Bosons at fillings 1/2, 3/2 and 20 of the lowest Landau level, between two metal gates and a contact force

Spinless bosons on the infinite plane are confined to the lowest Landau level, with ν particles per flux quantum. Lengths are in magnetic lengths. Metal planes lie at distance 2 on both sides. The pair potential is v(r) = 0.5 Σⱼ (−1)ʲ/√(r² + 16j²), summed over all integers j, with transform v̂(k) = 0.5 × 2π tanh(2k)/k. A contact force adds the pseudopotential V₀ = 1. We bound ε, the least interaction energy per particle less the uniform mean field, in this projected model.

Bounds are rounded outwards: lower ones and their terms down, and upper ones (the trial states' energies) up. Gaps and percentages come from the printed numbers.

The guiding centres Rⱼ have a structure factor s = ⟨|Σⱼ exp(ik·Rⱼ)|²⟩/N ≥ 0, averaged over angles and without the mean density's peak. Write x = k² and [f] = ∫s f exp(−x/2) dx. A particle has on average aₘ = 2ν − 2(−1)ᵐ + [Lₘ] ≥ 0 partners of relative angular momentum m, with Laguerre's Lₘ(x). The statistics make aₘ = 0 for odd m. With U = 1 + v̂/(4π), ε = ε₀ + [U]/2, where ε₀ = −½∫U exp(−x/2) dx = −1.2327, rounded down. Since s ≥ 0, any W ≤ U has [W] ≤ [U]. A certificate is a W whose moment the constraints bound from below. Interval arithmetic proves each inequality for all x > 0.

ν = 1/2.
W = 1.17L₀ + 0.02L₁ = 1.19 − 0.02x ≤ U

x | 0.5 | 1 | 2 | 4 | 7 | 10 | 15
U | 1.314 | 1.241 | 1.176 | 1.125 | 1.094 | 1.079 | 1.065
W | 1.180 | 1.170 | 1.150 | 1.110 | 1.050 | 0.990 | 0.890

So [W] = 2.3 − 2.38ν + 1.17a₀, and ε ≥ −1.2327 + 0.5550 = −0.6777.

ν = 3/2.
W = −0.196L₁ + 0.025L₃ = −0.171 + 0.121x + 0.075x²/2 − 0.025x³/6 ≤ U

x | 0.5 | 1 | 2 | 4 | 7.4 | 10 | 15
U | 1.314 | 1.241 | 1.176 | 1.125 | 1.092 | 1.079 | 1.065
W | −0.102 | −0.017 | 0.188 | 0.646 | 1.089 | 0.622 | −3.981

So [W] = 0.342 + 0.342ν, and ε ≥ −1.233 + 0.427 = −0.806.

ν = 20. Use the same certificate.

So [W] = 0.342 + 0.342ν, and ε ≥ −1.233 + 3.591 = 2.358.

From above, a condensate with one vortex in each cell of area 2π has ε = νΣU(G²) exp(−G²/2), over nonzero reciprocal vectors. The triangular lattice's first shells, of six each, have G² = 4π/√3 times 1, 3 and 4, where U = 1.093, 1.054 and 1.046. The table sums all shells, unrounded. Laughlin's 1/p state has aₘ = 0 for m < p, so its energy is at most the largest that the constraints then allow.

State | ν = 1/2 | ν = 3/2 | ν = 20
triangular vortex lattice | 0.088 | 0.27 | 3.49
square vortex lattice | 0.100 | 0.30 | 3.97
Laughlin fluid | −0.607 (1/2) | – | –
domains of Laughlin's 1/2 and a vortex lattice | – | 0.50 (lattice at ν = 7/4) | –

Optimized lower bounds follow, first from the pair constraints up to a given m, and last with one group of them left out.

Constraints | ν = 1/2 | ν = 3/2 | ν = 20 | Time
s ≥ 0 alone | −1.233 | −1.24 | −1.24 | –
m ≤ 1 | −0.671 | −1.24 | −1.24 | 0.02 s
m ≤ 3 | −0.671 | −0.81 | 2.36 | 0.03 s
m ≤ 5 | −0.669 | −0.77 | 2.45 | 0.05 s
m ≤ 7 | −0.669 | −0.77 | 2.45 | 0.04 s
m ≤ 11 | −0.669 | −0.76 | 2.46 | 0.07 s
m ≤ 15 | −0.669 | −0.76 | 2.46 | 0.1 s
m ≤ 19 | −0.669 | −0.76 | 2.46 | 0.1 s
m ≤ 19 without the statistics' zeros | −0.670 | −1.24 | −1.24 | –
m ≤ 19 without aₘ ≥ 0 | −0.972 | −0.80 | 2.42 | –

With gaps relative to |ε₀|:
At ν = 1/2, −0.669 ≤ ε ≤ −0.607 (5.0%).
At ν = 3/2, −0.76 ≤ ε ≤ 0.27 (84%).
At ν = 20, 2.46 ≤ ε ≤ 3.49 (84%).

The first amplitudes at the relaxations' optima are uncertified, and 0 means under 0.0005.

m | 0 | 2 | 4 | 6
pseudopotential Vₘ | 1.29 | 0.0423 | 0.0157 | 0.00739
ν = 1/2: aₘ with pair constraints | 0 | 1.58 | 5.18 | 0
ν = 3/2: aₘ with pair constraints | 1.87 | 10.47 | 0 | 8.32
in the best trial state | 3.48 | 9.20 | 0 | 12.86
ν = 20: aₘ with pair constraints | 44.77 | 123.97 | 0 | 165.88
in the best trial state | 46.38 | 122.63 | 0 | 171.42